Three-index conditions on a few orbitals: triplet CrC at 2.7 Å, (10e, 10o)

The bond is stretched from 1.57 to 2.7 Å. H is the Coulomb Hamiltonian of 10 electrons in the 10 natural orbitals of a ³A₂ CASSCF/cc-pVDZ solution, with 10 inner orbitals (6 a₁, 2 b₁, 2 b₂) kept full. This finite model is defined by its integrals in double precision, and its lower bounds say nothing about the continuum.

Orbitals (C2v labels; main atomic weights):
1 (a₁): C 2sσ
2 (b₁), 3 (b₂): π; Cr 3d 53%, C 2p 46%
4 (a₁): σ; Cr 3d 54%, C 2p 39%
5 (a₁), 6 (a₂): Cr 3dδ
7 (a₁): σ*; Cr 3d 44%, C 2p 42%
8 (b₁), 9 (b₂): π*; C 2p 51%, Cr 3d 47%
10 (a₁): σ*; Cr 4s 47%, C 2p 14%, non-valence 35%

The determinant Φ with occupations |2222110000⟩ and unpaired spins up lies at −1080.3649 hartree. E is H's lowest triplet eigenvalue, in millihartree (mEh) from there, and −E will be called the correlation energy. On which orbitals must T1 and T2′ be imposed to mend the DQG lower bound?

Energy bounds are rounded outwards (lower ones down, upper ones up). The gaps and percentages that follow come from the printed numbers.

⟨H⟩ is linear in the one- and two-electron density matrices (the moments), so its minimum under conditions that every state obeys is a lower bound, here certified in interval arithmetic. The minimizing moments are called the optimum. With annihilators a, occupations n = a†a and their total N, ⟨B†B⟩ ≥ 0 for any linear combination B of monomials aa (D), a†a† (Q) or a†a (G). For aaa (T1) or a†aa (T2), the three-electron terms cancel in ⟨B†B + BB†⟩ ≥ 0. T2′ is ⟨B†B + CC†⟩ ≥ 0, where C is of type a†aa and B adds single annihilators to it. The moments are averaged over the triplet (Ψ's below, too), and obey the sum rules ⟨S²⟩ = 2 and ⟨X(N − 10)⟩ = 0 for X = 1 or a†a.

Full CI (7,476 ³A₂ functions) gives a state Ψ with the leading weights |2111111110⟩ 0.069, |2121111100⟩ 0.057, |2211111010⟩ 0.057, |2222110000⟩ 0.055, |2112110110⟩ 0.053, |2221111000⟩ 0.047 and occupations 1.976, 1.121, 1.121, 1.088, 1.000, 1.000, 0.909, 0.879, 0.879, 0.027. With such a weight, Φ may lie well above the Hartree–Fock determinant, which would make relative gaps look smaller. Ψ proves E ≤ −694.668 and is numerically exact, so a lower bound's gap to that is its own slack. DQG gives E ≥ −716.7 in 0.5 s, a gap of 22.032 mEh, or 3.2% of the correlation energy.

Restricted to k orbitals, T1 and T2′ are matrices with one row for each operator, or k(2k² − k + 1) spin-adapted rows. The DQG optimum, with (uncertified) occupations 1.945, 1.176, 1.176, 1.144, 0.999, 0.999, 0.924, 0.787, 0.787, 0.062, violates them by over 10⁻⁵ on 26 of the 45 pairs, 111 of the 120 triples and 210 of the 210 quadruples of orbitals. An eigenvalue is the least value of a condition's mean square over B with coefficients of norm 1. Each line below adds the conditions on one of the most violated sets to DQG, or on all sets of a size at once, as separate matrices.
orbitals | rows | lowest eigenvalue | E ≥ | DQG gap closed
{5,10} | 14 | −0.0079 | −716.7 | 0%
{6,10} | 14 | −0.0079 | −716.7 | 0%
{2,8,9} | 48 | −0.033 | −716.6 | 0.5%
{3,8,9} | 48 | −0.033 | −716.6 | 0.5%
{4,5,7} | 48 | −0.024 | −716.7 | 0%
{2,3,8,9} | 116 | −0.071 | −716.4 | 1.4%
{3,4,5,9} | 116 | −0.057 | −716.6 | 0.5%
{2,4,5,8} | 116 | −0.057 | −716.6 | 0.5%
{3,4,7,9} | 116 | −0.057 | −716.5 | 0.9%
all pairs | 630 | – | −716.4 | 1.4%
all triples | 5760 | – | −713.93 | 13%

Now grow the best of those quadruples, 2, 3 [π] and 8, 9 [π*], by adding each time the orbital that exposes the lowest eigenvalue. The DQG optimum violates T1 on the set. Take B₁ = a₈↓a₈↑a₃↑, B₂ = a₃↑a₂↓a₂↑ and B₃ = a₉↓a₉↑a₃↑ (braces are anticommutators).
rounded mean of | Ψ | DQG
{B₁†, B₁} = n₃↑n₈↑n₈↓ + (1−n₃↑)(1−n₈↑)(1−n₈↓) = 1 − n₃↑ − n₈↑ − n₈↓ + n₃↑n₈↑ + n₃↑n₈↓ + n₈↑n₈↓ | 0.295 | 0.431
{B₂†, B₂} = n₂↑n₂↓n₃↑ + (1−n₂↑)(1−n₂↓)(1−n₃↑) | 0.317 | 0.244
{B₃†, B₃} = n₃↑n₉↑n₉↓ + (1−n₃↑)(1−n₉↑)(1−n₉↓) | 0.000 | 0.009
{B₁†, B₂} = [n₃↑ + (1−n₃↑)]a†₈↑a†₈↓a₂↓a₂↑ = a†₈↑a†₈↓a₂↓a₂↑ | −0.300 | −0.328
{B₁†, B₃} = [n₃↑ + (1−n₃↑)]a†₈↑a†₈↓a₉↓a₉↑ = a†₈↑a†₈↓a₉↓a₉↑ | 0.001 | 0.045
{B₂†, B₃} = [n₃↑ + (1−n₃↑)]a†₂↑a†₂↓a₉↓a₉↑ = a†₂↑a†₂↓a₉↓a₉↑ | −0.001 | −0.056
For B = B₁ + 2B₂ + 2B₃, the last column gives ⟨B†B + BB†⟩ = 0.431 + 4×0.244 + 4×0.009 − 4×0.328 + 4×0.045 − 8×0.056 = −0.137, against 0.359 in Ψ.
The DQG optimum violates T2′ on the set. Take B₁ = a†₈↓a₉↓a₃↑ and B₂ = a†₈↓a₉↑a₃↓.
rounded mean of | Ψ | DQG
{B₁†, B₁} = n₃↑(1−n₈↓)n₉↓ + (1−n₃↑)n₈↓(1−n₉↓) = n₈↓ − n₃↑n₈↓ + n₃↑n₉↓ − n₈↓n₉↓ | 0.067 | 0.060
{B₂†, B₂} = n₃↓(1−n₈↓)n₉↑ + (1−n₃↓)n₈↓(1−n₉↑) | 0.063 | 0.019
{B₁†, B₂} = [(1−n₈↓) + n₈↓]a†₃↑a†₉↓a₉↑a₃↓ = a†₃↑a†₉↓a₉↑a₃↓ | 0.064 | 0.045
In the last column the cross term's size exceeds the Cauchy–Schwarz limit √(0.060×0.019) = 0.034. For B = B₁ − 2B₂, ⟨B†B + BB†⟩ = 0.060 + 4×0.019 − 4×0.045 = −0.044, against 0.063 in Ψ. With 116 rows on {2,3,8,9} (0.4 s), E ≥ −716.4: 1.4% of the DQG gap is closed.

Adding orbital 1, 4, 5, 6, 7 or 10 would expose an eigenvalue of −0.0065, −0.013, −0.015, −0.015, −0.016 or −0.0056, so 7 [σ*] is next. The previous optimum violates T1 on the enlarged set. Take B₁ = a₉↑a₇↓a₃↑, B₂ = a₉↓a₇↑a₃↑ and B₃ = a₉↑a₇↑a₃↓.
rounded mean of | Ψ | optimum
{B₁†, B₁} = n₃↑n₇↓n₉↑ + (1−n₃↑)(1−n₇↓)(1−n₉↑) = 1 − n₃↑ − n₇↓ − n₉↑ + n₃↑n₇↓ + n₃↑n₉↑ + n₇↓n₉↑ | 0.161 | 0.120
{B₂†, B₂} = n₃↑n₇↑n₉↓ + (1−n₃↑)(1−n₇↑)(1−n₉↓) | 0.066 | 0.087
{B₃†, B₃} = n₃↓n₇↑n₉↑ + (1−n₃↓)(1−n₇↑)(1−n₉↑) | 0.063 | 0.025
{B₁†, B₂} = [n₃↑ + (1−n₃↑)]a†₇↓a†₉↑a₉↓a₇↑ = a†₇↓a†₉↑a₉↓a₇↑ | −0.033 | −0.045
{B₁†, B₃} = [n₉↑ + (1−n₉↑)]a†₃↑a†₇↓a₇↑a₃↓ = a†₃↑a†₇↓a₇↑a₃↓ | −0.030 | 0.017
{B₂†, B₃} = [n₇↑ + (1−n₇↑)]a†₃↑a†₉↓a₉↑a₃↓ = a†₃↑a†₉↓a₉↑a₃↓ | 0.064 | 0.049
For B = B₁ + B₂ − 2B₃, the last column gives ⟨B†B + BB†⟩ = 0.120 + 0.087 + 4×0.025 − 2×0.045 − 4×0.017 − 4×0.049 = −0.047, against 0.277 in Ψ.
The previous optimum violates T2′ on the enlarged set. Take B₁ = a†₇↑a₉↑a₃↑, B₂ = a†₇↓a₉↓a₃↑ and B₃ = a†₇↓a₉↑a₃↓.
rounded mean of | Ψ | optimum
{B₁†, B₁} = n₃↑(1−n₇↑)n₉↑ + (1−n₃↑)n₇↑(1−n₉↑) = n₇↑ − n₃↑n₇↑ + n₃↑n₉↑ − n₇↑n₉↑ | 0.161 | 0.125
{B₂†, B₂} = n₃↑(1−n₇↓)n₉↓ + (1−n₃↑)n₇↓(1−n₉↓) | 0.066 | 0.092
{B₃†, B₃} = n₃↓(1−n₇↓)n₉↑ + (1−n₃↓)n₇↓(1−n₉↑) | 0.064 | 0.030
{B₁†, B₂} = −[n₃↑ + (1−n₃↑)]a†₇↓a†₉↑a₉↓a₇↑ = −a†₇↓a†₉↑a₉↓a₇↑ | 0.033 | 0.045
{B₁†, B₃} = −[n₉↑ + (1−n₉↑)]a†₃↑a†₇↓a₇↑a₃↓ = −a†₃↑a†₇↓a₇↑a₃↓ | 0.030 | −0.017
{B₂†, B₃} = [(1−n₇↓) + n₇↓]a†₃↑a†₉↓a₉↑a₃↓ = a†₃↑a†₉↓a₉↑a₃↓ | 0.064 | 0.049
For B = B₁ − 2B₂ + 3B₃, the last column gives ⟨B†B + BB†⟩ = 0.125 + 4×0.092 + 9×0.030 − 4×0.045 − 6×0.017 − 12×0.049 = −0.107, against 0.281 in Ψ. With 230 rows on {2,3,7,8,9} (0.5 s), E ≥ −716.1: 2.7% of the DQG gap is closed.

Adding orbital 1, 4, 5, 6 or 10 would expose an eigenvalue of −0.012, −0.078, −0.090, −0.090 or −0.011, so 5 [Cr 3dδ] is next. The previous optimum violates T1 on the enlarged set. Take B₁ = a₇↓a₅↑a₂↑ and B₂ = a₈↑a₅↓a₅↑.
rounded mean of | Ψ | optimum
{B₁†, B₁} = n₂↑n₅↑n₇↓ + (1−n₂↑)(1−n₅↑)(1−n₇↓) = 1 − n₂↑ − n₅↑ − n₇↓ + n₂↑n₅↑ + n₂↑n₇↓ + n₅↑n₇↓ | 0.263 | 0.233
{B₂†, B₂} = n₅↑n₅↓n₈↑ + (1−n₅↑)(1−n₅↓)(1−n₈↑) | 0.000 | 0.001
{B₁†, B₂} = −[n₅↑ + (1−n₅↑)]a†₂↑a†₇↓a₈↑a₅↓ = −a†₂↑a†₇↓a₈↑a₅↓ | −0.001 | −0.051
For B = B₁ + 3B₂, the last column gives ⟨B†B + BB†⟩ = 0.233 + 9×0.001 − 6×0.051 = −0.064, against 0.257 in Ψ.
The previous optimum violates T2′ on the enlarged set. Take B₁ = a†₂↓a₇↓a₅↑ and B₂ = a†₈↓a₅↓a₅↑.
rounded mean of | Ψ | optimum
{B₁†, B₁} = (1−n₂↓)n₅↑n₇↓ + n₂↓(1−n₅↑)(1−n₇↓) = n₂↓ − n₂↓n₅↑ − n₂↓n₇↓ + n₅↑n₇↓ | 0.272 | 0.229
{B₂†, B₂} = n₅↑n₅↓(1−n₈↓) + (1−n₅↑)(1−n₅↓)n₈↓ | 0.000 | 0.001
{B₁†, B₂} = [n₅↑ + (1−n₅↑)]a†₇↓a†₈↓a₅↓a₂↓ = a†₇↓a†₈↓a₅↓a₂↓ | 0.000 | −0.051
In the last column the cross term's size exceeds the Cauchy–Schwarz limit √(0.229×0.001) = 0.015. For B = B₁ + 3B₂, ⟨B†B + BB†⟩ = 0.229 + 9×0.001 − 6×0.051 = −0.068, against 0.272 in Ψ. With 402 rows on {2,3,5,7,8,9} (0.6 s), E ≥ −715.7: 4.5% of the DQG gap is closed.

Adding orbital 1, 4, 6 or 10 would expose an eigenvalue of −0.019, −0.10, −0.16 or −0.018, so 6 [Cr 3dδ] is next. With 644 rows on {2,3,5,6,7,8,9} (0.9 s), E ≥ −713.78: 13% of the DQG gap is closed.

Adding orbital 1, 4 or 10 would expose an eigenvalue of −0.020, −0.090 or −0.023, so 4 [σ] is next. With 968 rows on {2,3,4,5,6,7,8,9} (1.9 s), E ≥ −712.47: 19% of the DQG gap is closed.

Adding orbital 1 or 10 would expose an eigenvalue of −0.030 or −0.042, so 10 [σ*] is next. With 1,386 rows on {2,3,4,5,6,7,8,9,10} (4.8 s), E ≥ −707.96: 40% of the DQG gap is closed.

Orbital 1 [C 2sσ] comes last. With 1,910 rows on {1,2,3,4,5,6,7,8,9,10} (11 s), E ≥ −695.754: 95% of the DQG gap is closed, and 1.086 mEh (0.16% of the correlation energy) is left.

Leaving one orbital out loses part of the full gain, from DQG to T1 and T2′ on all orbitals:
orbital | occupation in Ψ | E ≥ | share of the full gain lost
1 [C 2sσ] | 1.976 | −707.96 | 58%
2 [π] | 1.121 | −702.55 | 32%
3 [π] | 1.121 | −702.54 | 32%
4 [σ] | 1.088 | −704.92 | 44%
5 [Cr 3dδ] | 1.000 | −699.28 | 17%
6 [Cr 3dδ] | 1.000 | −699.28 | 17%
7 [σ*] | 0.909 | −705.56 | 47%
8 [π*] | 0.879 | −702.79 | 34%
9 [π*] | 0.879 | −702.79 | 34%
10 [σ*] | 0.027 | −709.31 | 65%